Sums of squares for the gap of a 5-state chain with a matrix-product ground state

On an infinite chain with the states |0⟩, |1⟩, |2⟩, |3⟩, |4⟩, Ω has amplitudes ⋯A(s₁)A(s₂)⋯, where
A(0) = [[0,1,0], [1,0,−1], [0,1,0]]
A(1) = [[1,0,1], [0,−1,0], [1,0,1]]
A(2) = [[0,1,0], [−1,0,−1], [0,−1,0]]
A(3) = [[1,0,1], [0,1,0], [1,0,1]]
A(4) = [[1,0,−1], [0,1,0], [−1,0,−1]]
In H = Σhᵢ, each h projects 2 adjacent sites on the kernel of their density matrix in Ω. Bound the bulk gap Δ.

All bounds are rounded outwards (lower ones down, upper ones up). The percentage width comes from the printed bounds, as does the percentage after “at least”, which is rounded down.

The entries of A(s₁)A(s₂) give the 2-site states that occur in Ω:
(1,1): |00⟩ − |02⟩ + 2|11⟩ + 2|13⟩ + |20⟩ − |22⟩ + 2|31⟩ + 2|33⟩ + 2|44⟩
(1,2): −|01⟩ + |03⟩ + |04⟩ + 2|10⟩ − |21⟩ + |23⟩ + |24⟩ + 2|30⟩ + 2|42⟩
(1,3): −|00⟩ − |02⟩ + 2|11⟩ + 2|13⟩ − 2|14⟩ − |20⟩ − |22⟩ + 2|31⟩ + 2|33⟩ − 2|34⟩
(2,1): 2|04⟩ − |10⟩ + |12⟩ − 2|21⟩ − 2|23⟩ + |30⟩ − |32⟩ + |40⟩ − |42⟩
(2,2): 2|02⟩ + |11⟩ − |13⟩ − |14⟩ − 2|20⟩ − |31⟩ + |33⟩ + |34⟩ − |41⟩ + |43⟩ + |44⟩
(2,3): |10⟩ + |12⟩ − 2|21⟩ − 2|23⟩ + 2|24⟩ − |30⟩ − |32⟩ − |40⟩ − |42⟩
(3,1): |00⟩ − |02⟩ + 2|11⟩ + 2|13⟩ − |20⟩ + |22⟩ + 2|31⟩ + 2|33⟩ − 2|41⟩ − 2|43⟩
(3,2): −|01⟩ + |03⟩ + |04⟩ + 2|10⟩ + |21⟩ − |23⟩ − |24⟩ + 2|30⟩ − 2|40⟩
(3,3): −|00⟩ − |02⟩ + 2|11⟩ + 2|13⟩ − 2|14⟩ + |20⟩ + |22⟩ + 2|31⟩ + 2|33⟩ − 2|34⟩ − 2|41⟩ − 2|43⟩ + 2|44⟩
They span 9 of 25 dimensions. Products of length 2 span all 3×3 matrices and 3 sites have exactly 9 zero-energy states. So on any longer stretch those differ only by their end indices, and Ω is the infinite chain's only one. The range of h, split into the parts P that it does not mix, is the orthogonal complement, spanned by these vectors:
P₁: |11⟩ − |33⟩; |13⟩ − |31⟩; |00⟩ − |02⟩ − |13⟩ − |14⟩; |00⟩ − |14⟩ + |22⟩ + |41⟩; |02⟩ + |11⟩ + |20⟩ − |44⟩; |11⟩ − |13⟩ + |14⟩ − |34⟩; |13⟩ − |33⟩ − |41⟩ + |43⟩; 2|00⟩ + |02⟩ − |11⟩ − |14⟩ − |22⟩ − |34⟩ − |43⟩
P₂: |01⟩ + |03⟩; |12⟩ + |32⟩; |01⟩ − |04⟩ + |12⟩ + |30⟩; |01⟩ + |04⟩ + |21⟩ + |24⟩; |03⟩ + |23⟩ − |32⟩ − |42⟩; |10⟩ − |12⟩ + |40⟩ − |42⟩; |01⟩ − |10⟩ − |12⟩ + |24⟩ + |30⟩ − |40⟩; |01⟩ − |21⟩ + |23⟩ − |24⟩ − |32⟩ − |40⟩

The transfer map E(X) = ΣA(s)XA(s)ᵀ is [[3,1,2,1,3], [1,1,0,3,3], [2,0,3,0,2], [1,3,0,1,3], [3,3,2,3,3]] on X₁₁,X₁₃,X₂₂,X₃₁,X₃₃ and [[1,0,−2,−1], [0,1,−1,−2], [2,−1,−1,0], [−1,2,0,−1]] on X₁₂,X₂₁,X₂₃,X₃₂. From (x + 2)(x − 10)(x² + 2)²(x³ − 3x² − 4x + 4) = 0 its top eigenvalue is λ = 10, with left eigenvector L = [[6,0,5], [0,4,0], [5,0,8]] and right R = [[6,0,5], [0,4,0], [5,0,8]]. The next in modulus is 3.78, so the correlation length is 1.03.

One site has density matrix [[56,0,0,0,0], [0,296,0,280,−175], [0,0,56,0,0], [0,280,0,296,−159], [0,−175,0,−159,126]]/830. A single mode Σₓe^(ikx)(Oₓ − ⟨O⟩)Ω is orthogonal to Ω, so Δ is at most its energy f/S, where f and S are the Fourier sums over all x of ⟨O₀†HOₓ⟩ and of the connected Cₓ = ⟨O₀†Oₓ⟩. Cₓ and S come from unrounded values. The 9 best distinct bounds from the |s⟩⟨t|, with k the best multiple of π/2 or π/3 for each O:
O | ⟨O⟩ | C₀, C₁, C₂ | f | k | S | Δ ≤
|0⟩⟨0| | 28/415 | 0.0629, 0.00123, 0.000267 | 0.0672 − 0.0159 cos k | 0 | 0.0662 | 0.775
|0⟩⟨1| | 0 | 148/415, −24/2075, 9/10375 | 0.427 + 0.0171 cos k | π | 0.381 | 1.08
|0⟩⟨3| | 0 | 148/415, 24/2075, −17/10375 | 0.427 + 0.0540 cos k | π | 0.331 | 1.13
|0⟩⟨4| | 0 | 63/415, −12/2075, −3/20750 | 0.174 + 0.00474 cos k | π | 0.163 | 1.04
|3⟩⟨4| | −159/830 | 0.115, 0.00499, 0.00754 | 0.174 + 0.00202 cos k | 0 | 0.146 | 1.21
|4⟩⟨0| | 0 | 28/415, −12/2075, −3/20750 | 0.0642 − 0.00182 cos k | π | 554/7055 | 0.841
|4⟩⟨1| | −35/166 | 0.312, −0.00277, 0.00480 | 0.2407 + 0.02115 cos k | π | 0.3274 | 0.671
|4⟩⟨3| | −159/830 | 0.320, 0.00499, 0.00754 | 0.241 + 0.00976 cos k | 0 | 0.351 | 0.715
|4⟩⟨4| | 63/415 | 0.129, 0.0141, −0.00203 | 0.1112 + 0.02260 cos k | π/2 | 0.1327 | 0.838
Optimizing a plane wave of one tensor B that replaces the A's on 1, 2, 3 sites (36, 180, 900 parameters, 8 s) gives Δ ≤ 0.221, 0.196, 0.192 at k = 0.

Lower bounds. Let εₘ be the least nonzero level of m consecutive terms with open ends. Terms more than 1 apart commute, so their products are ≥ 0, and ‖h‖ ≤ 1. Squaring the block and adding its translates, as Knabe did, then gives Δ ≥ (mεₘ − 1)/(m − 1), which no length below makes positive. More flexibly, a semidefinite program makes Σᵢⱼhᵢhⱼ/(m − |i − j|) − γΣhᵢ/m + Y⊗1 − 1⊗Y ≥ 0 on the block, where Y acts on the excited states of m − 1 terms, within each class of strings that they connect. Over all translates Y cancels and only distant products are missing, so H² ≥ γH and Δ ≥ γ.
m | largest matrix | εₘ ≥ | unknowns in Y | γ | seconds
2 | 63 | 0.0829 | 72 | fails (≈ −0.43) | 0.09
3 | 313 | 0.1056 | 3422 | 0.108 | 17

What mattered at m = 3. Each version of that inequality is limited by a worst block state (uncertified), whose products at distance 0, 1, … add up to about the best γ, in units of its energy. With Y = 0 it has 22, 56, 22% of its energy on successive terms, whereas Y forces equal shares.
version | % of its energy in the leading parts of h | products by distance | γ
Y = 0 | P₁: 53, P₂: 47 | 1.000, −1.373, 0.127 | none
no products beyond distance 1 | P₁: 54, P₂: 46 | 1.000, −1.200 | none
full | P₂: 63, P₁: 37 | 1.000, −1.015, 0.123 | 0.108
The best trial state puts 39, 61% of its energy in P₁, P₂.

So 0.108 ≤ Δ ≤ 0.192, a width of 44% of the upper bound. The level ε₃ ≤ 0.1057, with 22.4, 55.2, 22.4% of its energy on successive terms, lies at least 2.1% below Δ: the ends put it inside the bulk gap. A ring of 6 sites has gap 0.162 (uncertified).